Seven neutrons in the 0i13/2 shell with an attraction in J = 12 pairs alone: bounds on the lowest I = 1/2 level

Seven neutrons occupy one j = 13/2 orbit, a finite basis of 14 states. In MeV,
H = −n₁₂,
where n_J counts the pairs of angular momentum J = 0, 2, …, 12. The lowest level thus has as many J = 12 pairs as its quantum numbers permit. Bound E, the lowest of the three levels with total spin I = 1/2.

Bounds are rounded outwards (lower ones down, upper ones up), and the certificate's collected terms down. Gaps and percentages come from the printed numbers.

⟨H⟩ depends only on the mean n_J ≥ 0, so minimizing it under any conditions that every state obeys bounds E from below. There are 7·6/2 = 21 pairs, so E ≥ 21·(−1) = −21. Written as a sum over pairs, I² fixes X = 6 n₂ + 20 n₄ + 42 n₆ + 72 n₈ + 110 n₁₀ + 156 n₁₂ at I(I + 1) + 7·5·j(j + 1) = 3/4 + 6825/4 = 1707. These sum rules give −10.943, at n₀ = 523/52 and n₁₂ = 569/52.

The square of the rank-k multipole operator (k = 2, …, 13) can't be negative. Recoupled into pairs, it is G_k = 7 + 2 Σ R_k(J) n_J ≥ 0, with R_k(J) = −14{13/2 13/2 J; 13/2 13/2 k} (a 6j symbol). With v particles unpaired (the seniority), the quasi-spin Casimir gives n₀ = (7 − v)(9 − v)/28. The levels divide into 1 with v = 5 and 2 with v = 7, so n₀ ≤ 2/7.

Of these 13 inequalities the minimum violates seven. Each step imposes the violated one that raises the bound most. Only the closest runners-up are named, and bounds come from the unrounded minima.
1. G₃ = 7 − (48620 n₀ + 31603 n₂ + 2105 n₄ − 19994 n₆ − 16654 n₈ + 10725 n₁₀ + 17303 n₁₂)/24310 is −20.9 there. Imposing G₃ ≥ 0 gives E ≥ −9.346, at n₄ ≈ 10.927, n₆ ≈ 0.7272 and n₁₂ ≈ 9.346. In its place, G₁₃ (which was −13) would give −9.675, G₅ (which was −22) would give −10.132 and n₀ ≤ 2/7 would give −10.552.
2. G₄ = 7 + (7956 n₀ + 3519 n₂ − 2263 n₄ − 3006 n₆ + 1494 n₈ + 2349 n₁₀ − 3861 n₁₂)/3978 is −8.84 there. Imposing G₄ ≥ 0 gives E ≥ −8.666, at n₀ ≈ 3.89, n₆ ≈ 8.43, n₈ ≈ 0.0144 and n₁₂ ≈ 8.67. In its place, G₁₂ (which was −4.0) would give −9.163, G₆ (which was −5.3) would give −9.178 and G₉ (which was −1.1) would give −9.313.
3. G₅ = 7 − (184756 n₀ + 39083 n₂ − 81415 n₄ − 2886 n₆ + 64614 n₈ − 60159 n₁₀ + 73931 n₁₂)/92378 is −7.5 there. Imposing G₅ ≥ 0 gives E ≥ −8.198, at n₂ ≈ 3.57, n₄ ≈ 3.98, n₆ ≈ 1.69, n₈ ≈ 3.56 and n₁₂ ≈ 8.20. In its place, G₁₃ (which was −1.5) would give −8.303.
Now all 13 hold. For a certificate, subtract the conditions with rounded multipliers, collect terms, and give all 21 pairs the lowest coefficient:
H ≥ H − 0.2235 G₃ − 0.2009 G₄ − 0.06841 G₅ + 0.004886 (X − 1707)
≥ −11.79008 + 0.18202 n₀ + 0.17108 n₂ + 0.17106 n₄ + 0.17106 n₆ + 0.17107 n₈ + 0.47288 n₁₀ + 0.17103 n₁₂
≥ −11.79008 + 21·0.17103 ≥ −8.199. The unrounded certificate, which isn't printed, proves the stronger −8.198.
Leaving out one group at a time, the linear program falls to −10.408 without the odd-rank G_k and to −9.313 without the even-rank G_k, and can spare seniority.

Trial states in this sector bound E from above. The one of seniority 5, with n_J ≈ 0.29, 2.05, 1.75, 3.62, 4.10, 4.85, 4.35, gives E ≤ −4.353. One of greatest G₂, with n_J ≈ 0, 2.29, 2.86, 2.57, 4.35, 3.86, 5.06, gives E ≤ −5.062. The best I = 1/2 vector in 169 determinants (0.2 s), with n_J ≈ 0, 2.23, 2.51, 3.24, 4.21, 3.70, 5.11, gives E ≤ −5.109. The best vector's excess of 3.090 MeV over −8.199 comes from the certificate's terms (multiplier times value in the unrounded state), led by 0.30185·3.70 for n₁₀ (36%), 0.2235·4.16 for G₃ (30%), 0.2009·3.90 for G₄ (25%) and 0.06841·3.75 for G₅ (8%). The other 1% is rounding.

For O of the form a†a†a† (T1) or a†a†a (T2), the three-body terms of O†O + OO† ≥ 0 cancel, which leaves 34 matrix conditions on the n_J, of size ≤ 7. Step 3 violates 22, above all T2 at rank 7/2. That one implies 16 n₀ + 20 n₂ + 30 n₄ + 18 n₆ + 11 n₈ + 126 n₁₀ − 89 n₁₂ ≥ 0, where step 3 has −469, and this cut alone gives −6.988. With all 34, a minimum (uncertified) has n_J ≈ 0.29, 2.32, 3.72, 2.26, 3.43, 2.73, 6.26.
conditions | E ≥ | gap | time
sum rules | −10.943 | 583% | <1 ms
linear program | −8.198 | 309% | 2 ms
+ T1 | −6.287 | 118% | 30 ms
+ T2 | −6.259 | 115% | 80 ms
Gaps to the upper bound are shares of the 1 MeV spread of the pair energies. So −6.259 ≤ E ≤ −5.109 MeV, with the lower bound from the T2 row, whose own certificate isn't printed.

Nearby spins have these numbers of levels, two lower bounds and upper bound.
I | levels | linear program | + T1, T2 | E ≤
1/2 | 3 | −8.198 | −6.259 | −5.109
3/2 | 4 | −8.213 | −6.289 | −5.645
5/2 | 7 | −8.237 | −6.320 | −5.737
7/2 | 9 | −8.272 | −6.360 | −6.043
9/2 | 10 | −8.311 | −6.410 | −6.103
11/2 | 11 | −8.359 | −6.471 | −6.169
13/2 | 13 | −8.399 | −6.543 | −6.233
15/2 | 12 | −8.444 | −6.619 | −6.257
A further trial vector, of unrestricted spin, puts the ground state at or below −8.688. Run on all 24 possible spins, listed or not, the linear program leaves 25/2 ≤ I ≤ 49/2 for it, the least bound among the rest being −8.685 at I = 23/2. Adding T1 and T2 proves that I = 49/2, the least bound among the rest being −8.616 at I = 21/2, where only the linear program was run.